Bazley's bounds for two charged anyons with statistics parameter 2/3 in a trap

Two anyons in a plane gain the phase exp(iπα), α = 2/3, on exchange, and their wavefunction vanishes at contact. They have H = ½(p₁² + p₂² + r₁² + r₂²) + V in oscillator units, with V = 10/r at distance r. E is the second level with relative angular momentum −2 + α and an unexcited centre of mass.

Bounds are rounded outwards (lower ones down, upper ones up). Gaps and other percentages come from the printed numbers.

Write the state as f(r) times the free r^(4/3) exp(−r²/4). On f, H = 10/3 + K + V, and means ⟨…⟩ have the weight r^(11/3) exp(−r²/2). Here Krᵏ = k rᵏ − k(k + 8/3) rᵏ⁻², so Kr² = −28/3 + 2r² and Kr⁴ = −(80/3)r² + 4r⁴. ⟨Krᵏ⟩ = 0 and ⟨r⟩ = μ = √2 Γ(17/6)/Γ(7/3) ≈ 2.048363 give ⟨r⁻¹⟩ = (3/11)μ, ⟨r²⟩ = 14/3, ⟨r³⟩ = (17/3)μ, ⟨r⁴⟩ = 280/9, ⟨r⁵⟩ = (391/9)μ, ⟨r⁶⟩ = 7280/27, ⟨r⁷⟩ = (11339/27)μ, ⟨r⁸⟩ = 232960/81 and ⟨r⁹⟩ = (396865/81)μ.

K has eigenfunctions f₀ = 1, f₁ = 1 − (3/14)r² and f₂ = 1 − (3/7)r² + (9/280)r⁴, at 0, 2 and 4, and ⟨f₁²⟩ = ⟨1 − (3/7)r² + (9/196)r⁴⟩ = 1 − 2 + 10/7 = 3/7 and ⟨f₂²⟩ = ⟨1 − (6/7)r² + (243/980)r⁴ − (27/980)r⁶ + (81/78400)r⁸⟩ = 1 − 4 + 54/7 − 52/7 + 104/35 = 9/35. If P projects on the first n, Schwarz's inequality gives Bazley's V ≥ P(PV⁻¹P)⁻¹P. K plus this smaller operator is an n × n matrix with all other levels untouched, so its levels are lower bounds. V⁻¹ = r/10 needs
⟨f₀|r|f₀⟩ = ⟨r⟩ = μ
⟨f₀|r|f₁⟩ = ⟨r − (3/14)r³⟩ = μ − (17/14)μ = −(3/14)μ
⟨f₁|r|f₁⟩ = ⟨r − (3/7)r³ + (9/196)r⁵⟩ = μ − (17/7)μ + (391/196)μ = (111/196)μ
⟨f₀|r|f₂⟩ = ⟨r − (3/7)r³ + (9/280)r⁵⟩ = μ − (17/7)μ + (391/280)μ = −(9/280)μ
⟨f₁|r|f₂⟩ = ⟨r − (9/14)r³ + (243/1960)r⁵ − (27/3920)r⁷⟩ = μ − (51/14)μ + (10557/1960)μ − (11339/3920)μ = −(117/784)μ
⟨f₂|r|f₂⟩ = ⟨r − (6/7)r³ + (243/980)r⁵ − (27/980)r⁷ + (81/78400)r⁹⟩ = μ − (34/7)μ + (10557/980)μ − (11339/980)μ + (11339/2240)μ = (6381/15680)μ.
Normalized, V⁻¹ ≈ [[0.2048, −0.06705, −0.01298], [−0.06705, 0.2707, −0.09208], [−0.01298, −0.09208, 0.3242]], which is inverted before rounding.
For n = 2, inverting and adding K gives [[5.313, 1.316], [1.316, 6.020]], with second eigenvalue 5.6665 + √(0.3535² + 1.316²) ≈ 7.029. Merging all its eigenvalues, 4.304 and 7.029, with the untouched 4, 6, … leaves E − 10/3 ≥ 4.303.
For n = 3, inverting and adding K gives [[5.4391, 1.5735, 0.6648], [1.5735, 6.5448, 1.3540], [0.6648, 1.3540, 7.4960]], with second eigenvalue 6.104. Merging all its eigenvalues, 4.301, 6.104 and 9.075, with the untouched 6, 8, … leaves E − 10/3 ≥ 6.000.

From above, ⟨1/r − (3/14)r⟩ = (3/11)μ − (3/14)μ = (9/154)μ and ⟨1/r − (3/7)r + (9/196)r³⟩ = (3/11)μ − (3/7)μ + (51/196)μ = (225/2156)μ give the Ritz matrix [[5.5864, 1.8286], [1.8286, 6.9879]], with second eigenvalue 6.28715 + √(0.70075² + 1.8286²) ≈ 8.245. Here are the bounds on E − 10/3, with gaps relative to V's shift of this level, about 4.10.
n | lower | upper | gap
2 | 4.303 | 8.246 | 96%
3 | 6.000 | 6.144 | 3.5%
4 | 6.10215 | 6.10243 | 0.0068%
8 | 6.10222 | 6.10235 | 0.0032%
16 | 6.102261 | 6.102305 | 0.0011%
32 | 6.102280 | 6.102293 | 0.00032%
The last step divides the gap by 0.0011/0.00032 ≈ 3.4 ≈ 2^1.8, and 76% of the rest is the lower bound's, measured from the middle of the final enclosure. Even functions miss the cusp f′(0)/f(0) = 30/11. Inner projections and Rayleigh–Ritz on 8 powers of r, odd ones included (30 ms), give 6.10228989722 ≤ E − 10/3 ≤ 6.10228989724. Altogether 9.43562323055 ≤ E ≤ 9.43562323058.